Sharing out the kinetic energy in LiHe₄H₄¹⁴⁺ as a centred tetrahedron with a larger concentric inverted tetrahedron

Nucleus 1 (charge 3) is at the origin; nuclei 2–5 (charge 2) are 0.64 from the origin along (1,1,1), (1,−1,−1), (−1,1,−1) and (−1,−1,1); nuclei 6–9 (charge 1) are 0.96 from the origin along (−1,−1,−1), (−1,1,1), (1,−1,1) and (1,1,−1). They are held fixed. An electron in ℝ³, at distances r₁, …, r₉ from them, has H = −½Δ − 3/r₁ − 2/r₂ − 2/r₃ − 2/r₄ − 2/r₅ − 1/r₆ − 1/r₇ − 1/r₈ − 1/r₉ in atomic units. How well do fragments of fewer than 9 nuclei bound its ground energy E from below?

Bounds are rounded outwards (lower ones down, upper ones up). Gaps, and the percentages of them closed, come from the printed bounds.

The point group Td makes the sites within {2–5} and {6–9} equivalent. The distances are
site | to 1 | to 2–5 | to 6–9
1 | – | 0.64 (×4) | 0.96 (×4)
2 | 0.64 | 1.05 (×3) | 0.96 (×3), 1.6
6 | 0.96 | 0.96 (×3), 1.6 | 1.57 (×3)

If H is an average of Hamiltonians with charges on fewer sites, E is at least the average of their ground energies, since H's ground state is a trial state for each of these fragments. If each fragment's weight is shared among its images under Td, it's enough to match the total charges 3 on {1}, 8 on {2–5} and 4 on {6–9}. Single atoms do best with charge 15 each and the weights 1/5, 8/15 and 4/15, which gives E ≥ −112.5. For more sites, a search with linear programs picks weights, and charges in steps of 1. Beyond pairs it skips some sets of sites, favouring the most spread out. Pairs are certified in spheroidal coordinates, larger fragments by Birman–Schwinger.

With nearest-neighbour pairs:
−½Δ − 7/r₁ − 8/r₂ (sites 0.64 apart) ≥ −43.32, weight 3/7
−½Δ − 8/r₂ − 7/r₇ (sites 0.96 apart) ≥ −39.34, weight 4/7
The charges add up: (3/7)(7) = 3 on {1}; (3/7)(8) + (4/7)(8) = 8 on {2–5}; (4/7)(7) = 4 on {6–9}. So E ≥ −(3/7)(43.32) − (4/7)(39.34) ≥ −41.05.

With all pairs:
−½Δ − 8/r₁ − 8/r₆ (sites 0.96 apart) ≥ −40.55, weight 3/8
−½Δ − 7/r₂ − 7/r₃ (sites 1.05 apart) ≥ −31.42, weight 5/14
−½Δ − 8/r₂ − 8/r₃ ≥ −39.78, weight 1/8
−½Δ − 7/r₂ − 7/r₆ (sites 1.6 apart) ≥ −28.89, weight 1/7
The charges add up: (3/8)(8) = 3 on {1}; (5/14)(14) + (1/8)(16) + (1/7)(7) = 8 on {2–5}; (3/8)(8) + (1/7)(7) = 4 on {6–9}. So E ≥ −(3/8)(40.55) − (5/14)(31.42) − (1/8)(39.78) − (1/7)(28.89) ≥ −35.53.

With triples:
−½Δ − 4/r₁ − 4/r₂ − 5/r₆ (sites 0.64, 0.96, 1.6 apart) ≥ −20.26, weight 2/11
−½Δ − 5/r₁ − 5/r₂ − 6/r₆ ≥ −27.45, weight 4/11
−½Δ − 5/r₁ − 5/r₆ − 5/r₇ (sites 0.96, 0.96, 1.57 apart) ≥ −23.34, weight 1/11
−½Δ − 5/r₂ − 5/r₃ − 5/r₄ (sites 1.05, 1.05, 1.05 apart) ≥ −23.30, weight 4/11
The charges add up: (2/11)(4) + (4/11)(5) + (1/11)(5) = 3 on {1}; (2/11)(4) + (4/11)(5) + (4/11)(15) = 8 on {2–5}; (2/11)(5) + (4/11)(6) + (1/11)(10) = 4 on {6–9}. So E ≥ −(2/11)(20.26) − (4/11)(27.45) − (1/11)(23.34) − (4/11)(23.30) ≥ −24.26.

With quadruples:
−½Δ − 4/r₁ − 4/r₂ − 5/r₆ (sites 0.64, 0.96, 1.6 apart) ≥ −20.26, weight 1/3
−½Δ − 5/r₁ − 5/r₂ − 6/r₆ ≥ −27.45, weight 1/3
−½Δ − 5/r₂ − 5/r₃ − 5/r₄ − 1/r₆ (sites 1.05, 1.05, 1.6, 1.05, 0.96, 0.96 apart) ≥ −24.33, weight 1/3
The charges add up: (1/3)(4) + (1/3)(5) = 3 on {1}; (1/3)(4) + (1/3)(5) + (1/3)(15) = 8 on {2–5}; (1/3)(5) + (1/3)(6) + (1/3)(1) = 4 on {6–9}. So E ≥ −(1/3)(20.26) − (1/3)(27.45) − (1/3)(24.33) ≥ −24.02.

All 9 nuclei together, with 19 Sturmian shells each, give −20.797 ≤ E ≤ −20.785 in 2.2 s. Gaps are measured from −20.785.
fragments | site sets tried | lower | gap/(−E) | previous gap closed | added time
atoms | 3 | −112.5 | 441% | – | –
nearest-neighbour pairs | 3 | −41.05 | 97% | 78% | 0.1 s
all pairs | 6 | −35.53 | 71% | 27% | 0.2 s
triples | 9 | −24.26 | 17% | 76% | 5.9 s
quadruples | 9 | −24.02 | 16% | 7% | 16 s

By weight, the chosen pairs are 1.09 apart, against 1.11 over all 36 pairs. Searching again without one pair and its equivalents takes −35.53 to −39.30 for {2,3}, −36.48 for {1,6} and −35.72 for {2,6}. The pair bound lets each fragment choose its own state, with these uncertified moments:
state | ⟨−½Δ⟩ | ⟨1/r⟩ at 1 | ⟨1/r⟩ at 2–5 | ⟨1/r⟩ at 6–9
{1,6}, charges 8, 8 | 30.9 | 4.47 | – | 4.47
{2,3}, charges 7, 7 | 23.5 | – | 3.92 | –
{2,3}, charges 8, 8 | 31.3 | – | 4.44 | –
{2,6}, charges 7, 7 | 24.4 | – | 3.81 | 3.81
all 9 | 5.9 | 3.37 | 1.56 | 1.04
On average they pay 27.4 of kinetic energy for 62.9 of attraction, where the real state pays 5.9 for 26.7.

The nuclei repel by at least 106.7, so the −41.05 from nearest-neighbour pairs, unlike the atoms' bound, puts this geometry above −4.5, the energy of Li²⁺ and 8 distant bare nuclei.